Certifying the spin gap of a nine-site piece of the triangular lattice in the Hubbard model

The sites, with one orbital each, lie on a triangular grid:

 1   2   3
   4   5   6   7
             8   9

The 14 nearest-neighbour bonds are 1–2–3, 4–5–6–7–8–9, 1–4, 2–4, 2–5, 3–5, 3–6, 6–8 and 7–9. The Hamiltonian is H = −t Σ hᵢⱼ + U Σ nᵢ↑nᵢ↓, where hᵢⱼ = Σσ (c†ᵢσ cⱼσ + h.c.) hops along a bond. Here t = −1 and U = 2, so energies are in units of |t|.

For nine electrons in this finite lattice model, E(S) is the lowest energy with total spin S. Which spin lies lowest, and by how much?

Bounds are rounded outwards (lower ones down, upper ones up). Gaps and percentages come from the rounded numbers.

The one-electron levels are −2.079, −1.600, −1.298, −1, −0.473, −0.350, 1.033, 2.444 and 3.324, so nine free electrons leave an open shell, with one in the orbital at −0.473. Site by site, the frontier orbital is (0.52, 0.22, 0.36, −0.46, −0.52, 0.14, 0.05, 0.05, −0.21) at −0.473. The odd ring on sites 7, 8 and 9 puts the graph outside Lieb's theorem. The table has the first four of the five possible spins.

S | multiplets | free electrons | E(S) ≤ (numerical eigenvector)
1/2 | 8,820 | −12.43 | −8.388
3/2 | 5,760 | −11.78 | −8.171
5/2 | 1,215 | −9.45 | −6.591
7/2 | 80 | −5.40 | −3.814

The trial states suggest Δ = E(3/2) − E(1/2) ≈ 0.217, but a positive lower bound on Δ needs a lower bound on E(3/2) above −8.388. We minimize ⟨H⟩ over moments for which ⟨A†B⟩ is a positive semidefinite matrix, and verify the dual solution in interval arithmetic. The sector enters as ⟨A†Z⟩ = 0 for Z = Σnᵢ − 9 and the total Sᶻ − S and S⁺, which annihilate a multiplet's top state. Moments are averaged over the symmetry (7↔8). Rung 0 draws A and B from 1, cᵢσ, nᵢ, nᵢ↑nᵢ↓, cᵢ↑cᵢ↓ and the spins Sᵢ, and each later rung adds a family, all together with adjoints, spin-rotated images and i ↔ j.

rung | added | moments | seconds | E(1/2) ≥ | E(3/2) ≥ | Δ ≥ | Δ ≤
0 | – | 398 and 398 | 0.2 | −11.990 | −11.624 | −3.236 | 3.819
1 | nᵢ↓cᵢ↑ on the 9 sites | 570 and 570 | 0.3 | −9.333 | −8.616 | −0.228 | 1.162
2 | Sᶻᵢcⱼ↑ + S⁻ᵢcⱼ↓ on the 14 bonds | 1621 and 1621 | 4.4 | −8.723 | −8.358 | 0.030 | 0.552
3 | Sᶻᵢcₖ↑ + S⁻ᵢcₖ↓ on the 10 pairs i, k two bonds apart | 2896 and 2896 | 21 | −8.598 | −8.317 | 0.071 | 0.427
4 | c†ᵢσ cⱼσ′ and cᵢσ cⱼσ′ on the 14 bonds | 4029 and 4029 | 36 | −8.580 | −8.293 | 0.095 | 0.409

Rung 2 is the first to prove Δ > 0, and the last bracket is 145% as wide as the expected gap. For the other spins, rung 1 without the condition on S⁺ gives E(S) ≥ −6.883 for all S ≥ 5/2. So the ground state is a doublet, and these bounds put every other spin at least 0.095 higher. The differences of each rung's two lower bounds, 0.717, 0.365, 0.281 and 0.287 from rung 1 on, are only estimates. At rung 2, a rotation-invariant mixture with only ⟨S²⟩ ≥ 15/4 has 791 moments and gives E(3/2) ≥ −8.751, a loss of 0.393. Keeping Sᶻ = 3/2 but dropping the condition on S⁺ gives −8.358, with no loss at these digits.

Some uncertified moments at rung 4, beside the symmetry-averaged trial states', are:

moment | S = 1/2, optimum | S = 1/2, trial | S = 3/2, optimum | S = 3/2, trial
⟨Sᶻ₁⟩ | 0.118 | 0.193 | 0.174 | 0.166
⟨Sᶻ₂⟩ | 0.012 | −0.036 | 0.097 | 0.083
⟨Sᶻ₃⟩ | 0.045 | 0.022 | 0.128 | 0.123
⟨Sᶻ₄⟩ | 0.049 | 0.009 | 0.143 | 0.144
⟨Sᶻ₅⟩ | 0.096 | 0.120 | 0.147 | 0.145
⟨Sᶻ₆⟩ | 0.030 | 0.035 | 0.105 | 0.110
⟨Sᶻ₇⟩ | 0.027 | −0.003 | 0.251 | 0.262
⟨Sᶻ₉⟩ | 0.096 | 0.162 | 0.205 | 0.205
⟨h₁₂⟩ | −0.993 | −1.000 | −0.994 | −1.042
⟨h₁₄⟩ | −0.952 | −0.977 | −0.943 | −0.956
⟨h₂₃⟩ | −1.087 | −1.212 | −0.876 | −0.886
⟨h₂₄⟩ | −0.501 | −0.369 | −0.764 | −0.781
⟨h₂₅⟩ | −0.453 | −0.413 | −0.566 | −0.571
⟨h₃₅⟩ | −0.644 | −0.548 | −0.842 | −0.870
⟨h₃₆⟩ | −0.736 | −0.652 | −0.866 | −0.864
⟨h₄₅⟩ | −1.002 | −1.077 | −0.858 | −0.856
electrons per orbital at −1.600 | 1.909 | 1.915 | 1.948 | 1.966
electrons per orbital at −1.298 | 1.879 | 1.889 | 1.890 | 1.942
electrons per orbital at −1.000 | 1.733 | 1.969 | 1.046 | 1.000
electrons per orbital at −0.473 | 0.843 | 0.795 | 1.004 | 1.007
electrons per orbital at −0.350 | 0.549 | 0.357 | 0.991 | 1.001

For other values of U the first rungs give these lower bounds on Δ.

U | E(1/2) ≤ | E(3/2) ≤ | difference | rung 1 | rung 2
−8 | −37.718 | −31.921 | 5.797 | 4.576 | 4.755
−2 | −17.575 | −16.117 | 1.458 | 1.163 | 1.262
1 | −10.256 | −9.873 | 0.383 | 0.268 | 0.331
4 | −5.705 | −5.488 | 0.217 | −1.014 | −0.302
8 | −3.341 | −2.997 | 0.344 | −1.162 | −0.167
16 | −1.800 | −1.583 | 0.217 | −0.747 | −0.010